Raising a lower bound one operator at a time: one C–N σ bond and one lone pair of CrN(CN)₄⁻ with its C9–N10 bond stretched to 1.95 Å, with one electron removed

CrN(CN)₄⁻, square pyramidal at the metal, with its C9–N10 bond stretched from 1.17 to 1.95 Å. We keep 4 electrons in 3 localized RHF/6-31G orbitals, and freeze the other 80. Filled in the mean field: 1 = σ(C9–N10), 2 = p(C9). Empty: 3 = σ*(C9–N10).

Let a_p and b_p remove an up and a down electron from orbital p, and E_pq = a_p†a_q + b_p†b_q. Then H = Σ h_pq E_pq + ½ Σ (pq|rs) (E_pq E_rs − δ_qr E_ps) is defined by these rounded integrals, with h_pq = h_qp and (pq|rs) = (qp|rs) = (rs|pq). Any others are set to zero. That can drop small repulsion integrals. With that and the rounding, this H is only a model of the active space. Energies are in millihartree.
h11 = −1631, h22 = −1418, h33 = −1308, h12 = −7, h13 = −154, h23 = −4
(11|11) = 482, (11|22) = 379, (11|33) = 509, (22|22) = 444, (22|33) = 394, (33|33) = 575
(12|12) = 20, (13|13) = 169, (23|23) = 19
(11|13) = −7, (22|13) = 88, (22|23) = 2, (33|12) = 2, (33|13) = −34
(12|23) = 14

Here we take one electron away, and keep the same orbitals and geometry.

E₀ is the lowest energy of this finite-basis H for N↑ = 2 up and N↓ = 1 down electrons. Write u_p = a_p†a_p and d_p = b_p†b_p for the occupations. ⟨H⟩ is linear in the moments, the expectation values of normal-ordered products, which make up the reduced density matrices (RDMs). As H is real, we can take the state to be real, so that a product and its adjoint have the same moment. Minimizing ⟨H⟩ over all values of the moments that meet a chosen set of necessary conditions is a semidefinite program, and gives a lower bound (the variational 2-RDM method, or bootstrap).

The N-representability conditions that we impose are:
- Sum rules: ⟨(N↑ − 2)X⟩ = ⟨(N↓ − 1)X⟩ = 0, where X is 1, a_p†a_q or b_p†b_q.
- Box bounds: a product of occupations has a moment between 0 and 1, and any other moment is within ±0.5.
- ⟨A†A⟩ ≥ 0 for each single operator A that is a product of one or two creators or annihilators.
- The square O†O has ⟨O†O⟩ ≥ 0 for every real combination O of the operators in a chosen basis, so that their moment matrix ⟨A†B⟩ is positive semidefinite. It has a block for each way of changing N↑ and N↓: a†a (with b†b and 1), a†b, b†a, aa, ba, bb, a†a†, a†b†, b†b†, a, b, a† and b†. Complete blocks give the P (pair), Q (hole pair) and G (particle–hole) conditions.

This H is small enough to diagonalize, so we do that first. To make a trial state, we take the main kets of the exact lowest state, and optimize and round their amplitudes. This trial state, which we don't normalize, gives an upper bound. In its kets, pq creates the singlet pair a_p†b_q† + a_q†b_p†, pp creates a_p†b_p†, and a lone p creates a_p†.
ψ = 50|11 2⟩ − 9|33 2⟩ + 4|13 2⟩ − 3|12 3⟩
Its energy is U ≈ −3508.366, and its correlation energy, counted from the determinant of its most occupied natural orbitals, is 31. The orbitals hold 1.91, 1.00 and 0.09 electrons. By the gap we mean U minus the lower bound, and by a gain or loss a rise or fall of the lower bound. We also solve with complete blocks beforehand, and use that bound and E₀ to judge our progress and decide when to stop.

We start with the operators that act on a single orbital:
Complete blocks: a, b, a†, b†
Block a†a: 1, u1, u2, u3, d1, d2, d3
Block a†b: a1†b1, a2†b2, a3†b3
Block b†a: b1†a1, b2†a2, b3†a3
Block ba: b1a1, b2a2, b3a3
Block a†b†: a1†b1†, a2†b2†, a3†b3†
The bound is then −3929.

At each step we look for single operators or small groups that would rule out the current minimizer, and shortlist them, mainly by cheap estimates that use ψ. We try each candidate by solving again, and keep the one that raises the bound most per operator. Those that we show or work through are picked afterwards: the winner, and a sample that favours large gains and violations. Choices are made before rounding, and ties or very near ties are broken arbitrarily. Gains, losses and computed bounds follow from the rounded gaps, so a very small gain or loss shows as zero. Moments, matrix entries, weights and other diagnostics are each rounded from unrounded values, so they can disagree in the last digits, or show as zero when small. Numbers are computed in floating point unless they are called proved. Proved bounds are rounded outwards, and the windows between them come from the printed numbers, as do percentages. By the minimizer we mean the optimal moments, taken near their analytic centre if they aren't unique.

The dual solution is a certificate: it writes ⟨H⟩ as the bound plus nonnegative terms, such as weighted squares. A term's slack is its value in ψ, so the slacks add up to the gap and show where the bound, or ψ, falls short. In a tight certificate, an operator's square can therefore have a large weight only if the operator nearly annihilates ψ. A certificate's split into squares isn't unique, so squares that we quote in different places can come from different splits.

Step 1. The gap is 421. We try 41 candidates, and show 12.
Terms with most slack, taking at most one from each block: 222(0.5 − ⟨u3b1†b3⟩) has 116; 190(0.5 + ⟨d2a1†a3⟩) has 95.
(a) The minimizer has ⟨a1†b3†b2a2⟩ = −0.5 (0.00 in ψ; coefficient 28 in ⟨H⟩, counting every term with this moment), ⟨u1d3⟩ = 0.00 and ⟨u2d2⟩ = 0. For O = b3a1 + b2a2,
⟨O†O⟩ = ⟨u1d3⟩ + ⟨u2d2⟩ + 2⟨a1†b3†b2a2⟩ = 0.00 + 0.00 − 1.00 = −1.00, against 0.01 in ψ.
Adding b3a1 would constrain ⟨u1b1†b3⟩, ⟨d3a1†a3⟩ and ⟨a1†b3†b2a2⟩, whose box-bound terms have slack 71 + 28 + 14 = 113. It gains 155.
(b) The minimizer has ⟨u2b1†b3⟩ = −0.5 (0.05 in ψ; coefficient 176 in ⟨H⟩), ⟨u1b1†b3⟩ = 0.5 (0.08 in ψ; coefficient −14 in ⟨H⟩), ⟨u1⟩ = 0.92, ⟨u2⟩ = 1.00, ⟨d3⟩ = 0.08, ⟨u1u2⟩ = 0.92 and ⟨d1d3⟩ = 0. For O = b1†b3 − 0.7 u1 + 0.7 u2,
⟨O†O⟩ = [⟨d3⟩ − ⟨d1d3⟩] + 0.49⟨u1⟩ + 0.49⟨u2⟩ − 1.4⟨u1b1†b3⟩ + 1.4⟨u2b1†b3⟩ − 0.98⟨u1u2⟩ = 0.08 + 0.45 + 0.49 − 0.70 − 0.70 − 0.90 = −1.28, against 0.03 in ψ.
Adding b1†b3 would constrain ⟨u3b1†b3⟩, ⟨u1b1†b3⟩ and ⟨u2b1†b3⟩, whose box-bound terms have slack 116 + 71 + 12 = 199. It gains 162.
(c) The minimizer has ⟨u3b2†b3⟩ = 0.26 (0.00 in ψ; coefficient 0 in ⟨H⟩), ⟨u3⟩ = 0.08, ⟨u3d2⟩ = 0.00 and ⟨u3d3⟩ = 0.08. For O = b3†a3 + 0.9 b2†a3,
⟨O†O⟩ = [⟨u3⟩ − ⟨u3d3⟩] + 0.81[⟨u3⟩ − ⟨u3d2⟩] − 1.8⟨u3b2†b3⟩ = 0.00 + 0.06 − 0.47 = −0.41, against 0.062 in ψ.
Adding b2†a3 would constrain ⟨d2a2†a3⟩, whose box-bound term has slack 2. It gains 1.
Gains from other candidates: a2†a3 → 2; b3†b1 → 136; a1†b3 → 119; a2†b3 → 2; a3†b2 → 2; b1†a3 → 113; b3a1, b1a3 and b2a3 → 367; b1a3 → 150; b2a3 → 2.
We keep b1†b3, which moves an electron from σ*(C9–N10) to σ(C9–N10). Since b1†b3 puts an electron into the nearly full σ(C9–N10), it nearly annihilates ψ, and its square averages to only 0.037 there. The new certificate has b1†b3 in the square of b1†b3 − 0.73 d1 − 0.62 u3 + 0.84 + …, with weight 198.

In tables, O combines the new operators, and perhaps some already in the basis, so that its square has a negative average at the minimizer.

Step 2. The gap is 259.4. We try 41 candidates, and show 6.
Slack in each block or other part of the certificate, leaving out any that rounds to zero: box bounds 185, a†a 27, a†b 9, ba 14, a†b† 1, a 3, b 1, a† 19.
Terms with most slack: 190(0.5 + ⟨d2a1†a3⟩) has 95; 54(0.5 − ⟨d3a1†a3⟩) has 28.
The off-diagonal moments that lower the minimizer's energy most, relative to ψ, are ⟨d2a1†a3⟩ = −0.5 (0.00 in ψ; coefficient 176 in ⟨H⟩), ⟨b1†b3⟩ = 0.32 (0.05 in ψ; coefficient −308 in ⟨H⟩), ⟨a1†a3⟩ = 0.32 (0.12 in ψ; coefficient −308 in ⟨H⟩) and ⟨a1†b1†b3a3⟩ = −0.32 (−0.17 in ψ; coefficient 338 in ⟨H⟩).
The minimizer has ⟨d3a1†a2⟩ = −0.5 (0.00 in ψ; coefficient 4 in ⟨H⟩), ⟨u1⟩ = 0.88, ⟨d3⟩ = 0.12 and ⟨u1u2⟩ = 0.88. For O = a2†a1 + 0.9 d3,
⟨O†O⟩ = [⟨u1⟩ − ⟨u1u2⟩] + 0.81⟨d3⟩ + 1.8⟨d3a1†a2⟩ = 0.00 + 0.10 − 0.90 = −0.80, against 0.033 in ψ.
Adding a2†a1 would constrain ⟨d3a1†a2⟩, whose box-bound term has slack 2. It gains 2.0. The new minimizer satisfies this square mainly by moving ⟨d3a1†a2⟩ from −0.5 to −0.01.
Other candidates:
add | O | ⟨O†O⟩ | in ψ | gain
a1†a2 | a1†a2 + d3 | −0.76 | 0.085 | 2.0
a1†a3 | d2 + 0.9 a1†a3 | −0.80 | 0.043 | 147.8
a3†a1 | d2 + 0.7 a3†a1 − 0.7 d3 | −0.70 | 0.50 | 150.2
a1†b3 | a3†b3 + 0.9 a1†b3 | −0.80 | 0.055 | 87.3
a1†b3† | a1†b3† + a2†b2† | −1.0 | 0.02 | 19.7
We keep a3†a1, which moves an electron from σ(C9–N10) to σ*(C9–N10).

Step 3. The gap is 109.2. We try 39 candidates, and show 10.
Slack by part: box bounds 62, a†a 35, a†b 10, a†b† 1, b 1.
Terms with most slack: the square of d3 + 0.78 d1 − 0.74 b1†b3 − 0.63 + … with weight 295 has 28; 28(0.5 + ⟨a1†b3†b2a2⟩) has 14.
Off the diagonal, the energy is lowered most by ⟨b1†b3⟩ = 0.25 (0.05 in ψ; coefficient −308 in ⟨H⟩), ⟨a1†a3⟩ = 0.27 (0.12 in ψ; coefficient −308 in ⟨H⟩) and ⟨a1†b3†b1a3⟩ = −0.06 (0.01 in ψ; coefficient 338 in ⟨H⟩).
The minimizer has ⟨d3a1†a3⟩ = 0.21 (−0.01 in ψ; coefficient −68 in ⟨H⟩), ⟨u1⟩ = 0.92, ⟨u3⟩ = 0.09, ⟨d3⟩ = 0.15, ⟨u1u3⟩ = 0.00, ⟨u1d3⟩ = 0.10 and ⟨a1†a3⟩ = 0.27. For O = a1†a3 − 0.7 d3 − 0.2 u1,
⟨O†O⟩ = [⟨u3⟩ − ⟨u1u3⟩] + 0.49⟨d3⟩ + 0.04⟨u1⟩ − 1.4⟨d3a1†a3⟩ − 0.4⟨a1†a3⟩ + 0.28⟨u1d3⟩ = 0.090 + 0.074 + 0.037 − 0.294 − 0.108 + 0.028 = −0.173, against 0.078 in ψ.
Adding a1†a3 gains 30.5.
Other candidates:
add | O | ⟨O†O⟩ | in ψ | gain
a2†a1, b2†b3 | a2†a1 + 0.6 b2†b3 + 0.6 d3 | −1.1 | 0.02 | 17.6
a2†a3 | a2†a3 + d2 | −1.0 | 0.01 | 2.0
b3†b2 | b3†b2 + 0.7 u2 − 0.6 u1 | −1.0 | 0.04 | 2.1
a1†b3 | a1†b3 − a2†b2 | −1.0 | 0.01 | 24.5
b1†a3 | b1†a3 − 0.4 b2†a2 | −0.19 | 0.15 | 16.8
b3a1 | b2a2 + 0.9 b3a1 | −0.82 | 0.005 | 33.6
b1a3 | b2a2 + b1a3 | −1.0 | 0.02 | 16.9
a1†b3† | a1†b3† + a2†b2† | −1.0 | 0.02 | 19.8
a2†b1† | a2†b1† − a2†b2† | −0.50 | 0.003 | 0.2
We keep b3a1, which takes a pair from σ(C9–N10) and σ*(C9–N10). Since b3a1 takes an electron from the nearly empty σ*(C9–N10), it nearly annihilates ψ, and its square averages to only 0.0060 there. The new certificate has b3a1 in the square of b3a3 − 0.6 b3a1 + 0.3 b1a1 − 0.18 b2a2, with weight 127, and its cross terms with b3a1 supply all of the coefficient 28 of ⟨a1†b3†b2a2⟩ in ⟨H⟩.

Step 4. The gap is 75.6. We try 38 candidates, and show 9.
Terms with most slack: 28(0.5 + ⟨a2†b2†b1a3⟩) has 14; 28(0.5 + ⟨a1†b2†b3a2⟩) has 14.
(a) The minimizer has ⟨a2†b2†b1a3⟩ = −0.5 (0.00 in ψ; coefficient 28 in ⟨H⟩), ⟨u2d2⟩ = 0.03 and ⟨u3d1⟩ = 0.05. For O = b2a2 + b1a3,
⟨O†O⟩ = ⟨u2d2⟩ + ⟨u3d1⟩ + 2⟨a2†b2†b1a3⟩ = 0.03 + 0.05 − 1.00 = −0.92, against 0.018 in ψ.
Adding b1a3 would constrain ⟨a2†b2†b1a3⟩, whose box-bound term has slack 14. It gains 38.1.
(b) The minimizer has ⟨u2⟩ = 1.00, ⟨u3⟩ = 0.07, ⟨d1⟩ = 0.89 and ⟨d2⟩ = 0.03. For O = a2†b2† + 0.9 a3†b1†,
⟨O†O⟩ = [1 − ⟨u2⟩ − ⟨d2⟩ + ⟨u2d2⟩] + 0.81[1 − ⟨u3⟩ − ⟨d1⟩ + ⟨u3d1⟩] + 1.8⟨a2†b2†b1a3⟩ = 0.00 + 0.07 − 0.90 = −0.83, against 0.005 in ψ.
Adding a3†b1† would constrain ⟨a2†b2†b1a3⟩, whose box-bound term has slack 14. It gains 14.9.
Gains from other candidates: a2†a3 → 2.0; a2†a3, a3†a2 and b1†b2 → 28.6; b3†b2 → 2.1; a1†b3 → 22.8; a3†b1 → 38.1; b1†a3 → 15.4; b3a2 → 3.7.
We keep b1a3, which takes a pair from σ(C9–N10) and σ*(C9–N10). To see why b1a3 and b1a1 go together, note that b1a3|13 2⟩ = b1a1|11 2⟩ and b1a3|12 3⟩ = −b1a1|11 2⟩. In ψ, |13 2⟩, |12 3⟩ and |11 2⟩ have amplitudes 4, −3 and 50, so they cancel in b1a3 − 0.14 b1a1. Its square averages to 0 in ψ, against 0.018 for b1a3 alone. The new certificate has b1a3 in the square of b1a3 + 0.91 b3a1 − 0.62 b3a3 − 0.33 b1a1 + 0.07 b2a2, with weight 214, and its cross terms with b1a3 supply all of the coefficient 28 of ⟨a2†b2†b1a3⟩ in ⟨H⟩.

Step 5. The gap is 37.5. We try 38 candidates, and show 7.
Off the diagonal, the energy is lowered most by ⟨a1†b2†b3a2⟩ = −0.5 (−0.01 in ψ; coefficient 28 in ⟨H⟩), ⟨a2†b1†b2a3⟩ = −0.5 (−0.06 in ψ; coefficient 28 in ⟨H⟩) and ⟨b1†b3⟩ = 0.063 (0.052 in ψ; coefficient −308 in ⟨H⟩).
The minimizer has ⟨u2b1†b2⟩ = 0.32 (0.00 in ψ; coefficient 0 in ⟨H⟩), ⟨d1a2†a3⟩ = 0.31 (0.00 in ψ; coefficient 0 in ⟨H⟩), ⟨u2d1⟩ = 0.94, ⟨u2d2⟩ = 0.01, ⟨u3d1⟩ = 0.02 and ⟨a2†b2†b1a3⟩ = 0.00. For O = b2a2 + 0.9 b1a3 − 0.5 b1a2,
⟨O†O⟩ = ⟨u2d2⟩ + 0.81⟨u3d1⟩ + 0.25⟨u2d1⟩ + 1.8⟨a2†b2†b1a3⟩ − ⟨u2b1†b2⟩ − 0.9⟨d1a2†a3⟩ = 0.01 + 0.02 + 0.24 + 0.00 − 0.32 − 0.28 = −0.33, against 0.25 in ψ.
Adding b1a2 gains 0.4.
Other candidates:
add | O | ⟨O†O⟩ | in ψ | gain
a2†a1, b2†b3 | a2†a1 + 0.7 b2†b3 + 0.7 d3 | −1.3 | 0.02 | 17.8
a1†b3 | a1†b3 − a2†b2 | −1.0 | 0.01 | 15.4
a3†b1 | a2†b2 − 0.4 a3†b1 | −0.25 | 0.11 | 14.3
b1†a2, b1†a3, b2†a3 | b1†a3 − 0.9 b2†a3 + 0.3 b1†a2 | −0.93 | 0.077 | 14.0
b1†a3 | b1†a3 − 0.4 b2†a2 | −0.21 | 0.15 | 10.4
b3a2 | b2a2 + b3a2 | −1.0 | 0.04 | 4.3
We keep a1†b3, which moves an electron from σ*(C9–N10) to σ(C9–N10) and flips its spin.

Step 6. The gap is 22.13. We try 34 candidates, and show 7.
Terms with most slack: 28(0.5 + ⟨a2†b1†b2a3⟩) has 12.
Off the diagonal, the energy is lowered most by ⟨a2†b1†b2a3⟩ = −0.5 (−0.06 in ψ; coefficient 28 in ⟨H⟩), ⟨d3a1†a2⟩ = −0.5 (0.00 in ψ; coefficient 4 in ⟨H⟩) and ⟨u2b2†b3⟩ = −0.5 (0.00 in ψ; coefficient 4 in ⟨H⟩).
The minimizer has ⟨u2b2†b3⟩ = −0.5 (0.00 in ψ; coefficient 4 in ⟨H⟩), ⟨d2⟩ = 0.00, ⟨d3⟩ = 0.04, ⟨u2d2⟩ = 0.00, ⟨u2d3⟩ = 0.04 and ⟨b2†b3⟩ = 0.00. For O = a2†b2 − a2†b3,
⟨O†O⟩ = [⟨d2⟩ − ⟨u2d2⟩] + [⟨d3⟩ − ⟨u2d3⟩] − 2[⟨b2†b3⟩ − ⟨u2b2†b3⟩] = 0.00 + 0.00 − 1.00 = −1.00, against less than 0.01 in ψ.
Adding a2†b3 would constrain ⟨d3a1†a2⟩ and ⟨u2b2†b3⟩, whose box-bound terms have slack 2.0 + 2.0 = 4.0. It gains 4.31.
Other candidates:
add | O | ⟨O†O⟩ | in ψ | gain
a2†a3 | a2†a3 + d2 | −1.0 | 0.01 | 1.99
b3†b2 | b3†b2 + 0.7 u2 − 0.6 u1 | −1.0 | 0.04 | 2.00
a3†b1 | a2†b2 − 0.4 a3†b1 | −0.25 | 0.11 | 12.48
b1†a3 | b1†a3 − 0.4 b2†a2 | −0.21 | 0.15 | 10.65
b2a3 | b2a2 + b2a3 | −1.0 | <0.01 | 3.97
a2†b1† | a2†b1† − a2†b2† | −0.49 | 0.003 | 0.20
We keep a3†b1, which moves an electron from σ(C9–N10) to σ*(C9–N10) and flips its spin. Note that a1†b3|33 2⟩ = −a3†b1|11 2⟩. These kets have amplitudes −9 and 50 in ψ, so they cancel in a1†b3 − 0.18 a3†b1. Its square averages to 0 in ψ, against 0.031 for a1†b3 alone. The new certificate has a3†b1 in the square of a1†b3 − 0.93 a1†b1 + 0.58 a3†b3 − 0.37 a3†b1 + 0.27 a2†b2, with weight 138, and its cross terms with a3†b1 supply all of the coefficient 28 of ⟨a2†b1†b2a3⟩ in ⟨H⟩.

Step 7. The gap is 9.65. We try 29 candidates, and show 10.
Terms with most slack: 4.0(0.5 + ⟨d3a1†a2⟩) has 2.0; 4.0(0.5 + ⟨u2b2†b3⟩) has 2.0.
Off the diagonal, the energy is lowered most by ⟨d3a1†a2⟩ = −0.5 (0.00 in ψ; coefficient 4 in ⟨H⟩), ⟨u2b2†b3⟩ = −0.5 (0.00 in ψ; coefficient 4 in ⟨H⟩), ⟨d2a2†a3⟩ = −0.5 (0.00 in ψ; coefficient 4 in ⟨H⟩) and ⟨u3b1†b2⟩ = −0.5 (0.00 in ψ; coefficient 4 in ⟨H⟩).
The minimizer has ⟨u2b2†b3⟩ = −0.5 (0.00 in ψ; coefficient 4 in ⟨H⟩), ⟨u2⟩ = 0.99, ⟨d2⟩ = 0.01, ⟨d3⟩ = 0.04, ⟨u2d2⟩ = 0, ⟨u2d3⟩ = 0.04 and ⟨b2†b3⟩ = 0.01. For O = a2†b2† + a2†b3†,
⟨O†O⟩ = [1 − ⟨u2⟩ − ⟨d2⟩ + ⟨u2d2⟩] + [1 − ⟨u2⟩ − ⟨d3⟩ + ⟨u2d3⟩] + 2[⟨u2b2†b3⟩ − ⟨b2†b3⟩] = 0.00 + 0.01 − 1.02 = −1.01, against less than 0.01 in ψ.
Adding a2†b3† would constrain ⟨u2b2†b3⟩, whose box-bound term has slack 2.0. It gains 2.03.
Other candidates:
add | O | ⟨O†O⟩ | in ψ | gain
a2†a1 | a2†a1 + d3 | −1.0 | 0.04 | 2.02
a2†a3 | a2†a3 + d2 | −1.0 | 0.01 | 2.00
b3†b2 | b3†b2 + 0.7 u2 − 0.6 u1 | −1.0 | 0.04 | 2.03
a3†b2 | a2†b2 − a3†b2 | −1.0 | <0.01 | 4.36
a2†b3 | a2†b2 − a2†b3 | −1.0 | <0.01 | 4.36
b3a2 | b2a2 + b3a2 | −1.0 | 0.04 | 4.14
b2a3 | b2a2 + b2a3 | −1.0 | <0.01 | 3.95
a1†b2† | a2†b2† − 0.9 a1†b2† | −0.42 | 0.040 | 0.21
a3†b2† | a2†b2† + 0.5 a3†b2† | −0.35 | 0.24 | 2.31
We keep a3†b2, which moves an electron from p(C9) to σ*(C9–N10) and flips its spin.

Step 8. The gap is 5.29. We try 26 candidates, and show 9.
Terms with most slack: 4.0(0.5 − ⟨u1b2†b3⟩) has 2.0; 4.0(0.5 + ⟨d3a1†a2⟩) has 2.0; the square of b2 − 0.09 b1 − 0.04 b3 with weight 56 has 0.6.
Off the diagonal, the energy is lowered most by ⟨d3a1†a2⟩ = −0.5 (0.00 in ψ; coefficient 4 in ⟨H⟩), ⟨u2b2†b3⟩ = −0.49 (0.00 in ψ; coefficient 4 in ⟨H⟩), ⟨u2a1†a3⟩ = 0.107 (0.118 in ψ; coefficient 148 in ⟨H⟩) and ⟨b1†b2⟩ = 0.09 (0.00 in ψ; coefficient −14 in ⟨H⟩).
The minimizer has ⟨d1a1†a2⟩ = 0.25 (0.00 in ψ; coefficient 0 in ⟨H⟩), ⟨d1⟩ = 0.96, ⟨u1d1⟩ = 0.94 and ⟨u2d1⟩ = 0.96. For O = a1†b1 + a2†b1,
⟨O†O⟩ = [⟨d1⟩ − ⟨u1d1⟩] + [⟨d1⟩ − ⟨u2d1⟩] − 2⟨d1a1†a2⟩ = 0.02 + 0.00 − 0.50 = −0.48, against 0.018 in ψ.
Adding a2†b1 gains 0.00.
Other candidates:
add | O | ⟨O†O⟩ | in ψ | gain
a2†a3 | a2†a3 − 0.7 d3 | −0.033 | 0.021 | 0.02
b1†b2 | b1†b2 − 0.7 u3 | −0.070 | 0.029 | 0.52
b3†b2 | b3†b2 − 0.7 u1 + 0.7 u2 | −1.4 | 0.03 | 1.99
a2†b3 | a2†b2 − a2†b3 | −1.0 | <0.01 | 3.99
b3a2 | b3a1 + b3a2 | −1.0 | 0.04 | 3.91
b2a3 | b2a3 − 0.9 b1a3 | −0.11 | 0.018 | 0.58
a1†b2† | a2†b2† − 0.9 a1†b2† | −0.42 | 0.040 | 0.00
a2†b3† | a2†b2† + a2†b3† | −1.0 | <0.01 | 2.00
We keep a2†b3, which moves an electron from σ*(C9–N10) to p(C9) and flips its spin.

If a square averages to −v at the minimizer, forcing it up to zero should raise the bound by about kv²/2, where k is its stiffness. A new operator often gains more than that, since it allows other squares too. One extra solve gives the stiffness of every square: 1/k = gᵀ(∇²Φ)⁻¹g, where g is the gradient of that average with respect to the independent moments, and Φ = −μ Σ log det is the interior-point solver's barrier, summed over the blocks and scalar inequalities, at the central path's point with μ = gap/200. These estimates can be a poor guide, so we leave them out at steps where box bounds account for much of the gap, and out of a step's table, or its set of worked examples, if that has an estimate far above the gap.

Step 9. The gap is 1.296. We try 25 candidates, and show 8.
Terms with most slack: the square of b2 − 0.09 b1 − 0.04 b3 with weight 56 has 0.64; the square of a2† + 0.13 a1† + 0.1 a3† with weight 39 has 0.43.
add | lowest eigenvector of the enlarged matrix | eigenvalue −v | eigenvector's square in ψ | k | kv²/2 | gain
a3†a2 | 0.6 u2 − 0.5 u3 + 0.4 d2 + 0.1 a3†a2 + … | −0.0078 | 0.011 | 8300 | 0.25 | 0.312
b1†b2 | 0.7 b1†b2 − 0.5 u3 − 0.3 d1 + 0.2 u2 + … | −0.070 | 0.0091 | 2.1 | 0.005 | 0.512
a1†b2 | 0.7 a1†b2 − 0.7 a1†b1 − 0.1 a1†b3 − 0.06 a3†b1 + … | −0.037 | 0.0001 | 0.11 | <0.001 | 0.032
b1†a3, b2†a3 | 0.7 b1†a3 + 0.7 b2†a3 − 0.1 b3†a3 + 0.1 b1†a1 + … | −0.048 | 0.035 | 270 | 0.31 | 0.363
b1†a3, b2†a3, b3†a1 | 0.8 b1†a3 + 0.6 b2†a3 − 0.1 b3†a1 − 0.1 b2†a2 + … | −0.061 | 0.023 | 270 | 0.50 | 0.558
b2a3 | 0.7 b1a3 − 0.7 b2a3 − 0.07 b1a1 + 0.06 b3a3 + … | −0.069 | 0.0018 | 4.8 | 0.011 | 0.570
a1†b2† | 0.9 a1†b1† + 0.5 a1†b2† + 0.2 a3†b3† − 0.06 a2†b2† | −0.020 | 0.011 | 0.16 | <0.001 | 0.000
a3†b2† | a2†b2† + 0.09 a3†b2† + … | −0.0074 | 0.0073 | 11000 | 0.30 | 0.353
We keep b2a3, which takes a pair from p(C9) and σ*(C9–N10).

Step 10. The gap is 0.726. We try 24 candidates, and show 9.
Slack by part: a†b 0.16, ba 0.16, a† 0.41.
Terms with most slack: the square of a2† + 0.1 a1† + 0.08 a3† with weight 49 has 0.40; the square of a2†b2 + 0.48 a3†b2 + 0.47 a1†b1 − 0.29 a3†b3 + … with weight 138 has 0.16; the square of b2a2 + 0.51 b2a3 − 0.12 b1a3 − 0.03 b3a1 + … with weight 163 has 0.14.
add | eigenvector | −v | in ψ | k | kv²/2 | gain
a2†a1 | 0.7 a2†a1 + 0.6 b1†b3 + 0.2 a3†a1 − 0.2 d1 + … | −0.013 | 0.0039 | 0.034 | <0.001 | 0.033
a3†a2 | 0.6 u2 − 0.5 u3 + 0.4 d2 + 0.08 a3†a2 + … | −0.0046 | 0.0074 | 14000 | 0.15 | 0.176
a1†b2 | 0.7 a1†b2 − 0.6 a2†b2 − 0.3 a3†b2 + 0.06 a3†b1 + … | −0.0023 | 0.00055 | 0.078 | <0.001 | 0.017
a2†b1 | 0.8 a2†b1 − 0.5 a1†b3 + 0.3 a1†b1 − 0.2 a2†b2 + … | −0.019 | 0.0028 | 0.040 | <0.001 | 0.326
b1†a3, b2†a3, b3†a1 | b1†a3 + 0.2 b2†a3 − 0.2 b3†a1 + 0.2 b1†a1 + … | −0.00051 | 0.0025 | 37000 | 0.005 | 0.006
b2a1, b3a2 | 0.6 b2a1 + 0.5 b2a2 + 0.5 b2a3 + 0.2 b3a2 + … | −0.0021 | 0.00078 | 0.12 | <0.001 | 0.016
b1a2 | 0.8 b1a3 − 0.5 b2a3 + 0.2 b2a2 − 0.1 b1a2 + … | −0.0089 | 0.0053 | 19 | 0.001 | 0.322
a2†b3† | 0.7 a2†b3† + 0.7 a1†b1† + 0.2 a3†b3† + 0.03 a2†b2† | −0.012 | 0.0038 | 0.031 | <0.001 | 0.004
a3†b2† | a2†b2† − 0.08 a1†b1† + 0.07 a3†b2† + … | −0.0049 | 0.0049 | 19000 | 0.23 | 0.240
We keep a2†b1, which moves an electron from σ(C9–N10) to p(C9) and flips its spin.

With 10 operators added, the bound is −3508.766 and the gap is 0.400. We stop here, because little is left to gain in this way.

To judge what completing one block would gain, we can add up kv²/2 over the negative eigenvectors that it would have at the last minimizer:
block | lowest eigenvalue | Σ kv²/2 | gain
a†a | −0.014 | 0.91 | 0.120
a†b | −0.011 | 0.37 | 0.120
b†a | −0.00045 | 0.002 | 0.007
aa | 0 | 0 | 0.000
ba | −0.010 | 0.41 | 0.120
bb | 0 | 0 | 0.000
a†a† | 0 | 0 | 0.000
a†b† | −0.011 | 0.77 | 0.120
b†b† | 0.0035 | 0 | 0.000
Completing every block, which gives all of P, Q and G, would leave a gap of 0.280. Adding the T1 and T2 conditions as well, ⟨O†O + OO†⟩ ≥ 0 for every cubic O, would leave 0.280.

To see which of the first 9 choices still matter, we take each out of the final basis in turn:
operators | gain when added | loss if removed now
b1†b3 | 162 | 0.668
a3†a1 | 150.2 | 5.62
b3a1 | 33.6 | 14.00
b1a3 | 38.1 | 0.507
a1†b3 | 15.4 | 15.70
a3†b1 | 12.48 | 13.69
a3†b2 | 4.36 | 0.857
a2†b3 | 3.99 | 4.31
b2a3 | 0.570 | 0.508

The sum-of-squares certificate for the conditions that we chose, rounded to rational numbers and verified in exact arithmetic, proves E₀ ≥ −3508.767. These are some of its main squares:
weight | operator | slack
561 | a1†b3 + 0.22 a3†b3 − 0.22 a3†b1 − 0.16 a1†b1 + … | 0.001
328 | a1†b1 − 0.57 a3†b3 + 0.18 a3†b1 − 0.07 a2†b2 | 0.031
216 | b1†b3 − 0.21 u1 − 0.19 d1 + 0.33 + … | 0.005
208 | a2†b2 + 0.37 a3†b2 − 0.14 a3†b3 − 0.06 a3†b1 + … | 0.036
62 | b1a3 − 0.55 b3a1 − 0.22 b3a3 + 0.2 b2a3 + … | 0.009
36 | a1†b1† + 0.47 a2†b2† + 0.18 a3†b3† | <0.0001
Note that a1†b1|13 2⟩ = −a3†b1|11 2⟩ and a1†b1|12 3⟩ = a3†b1|11 2⟩. In ψ, |13 2⟩, |12 3⟩ and |11 2⟩ have amplitudes 4, −3 and 50, so they cancel in a1†b1 + 0.14 a3†b1. Its square averages to 0 in ψ, against 0.018 for a1†b1 alone.

With the trial state, we have proved −3508.767 ≤ E₀ ≤ −3508.366, a window of 0.401, or 1.3% of ψ's correlation energy. Our earlier diagonalization gave E₀ ≈ −3508.646, so the lower bound is off by 0.121 and the upper by 0.280.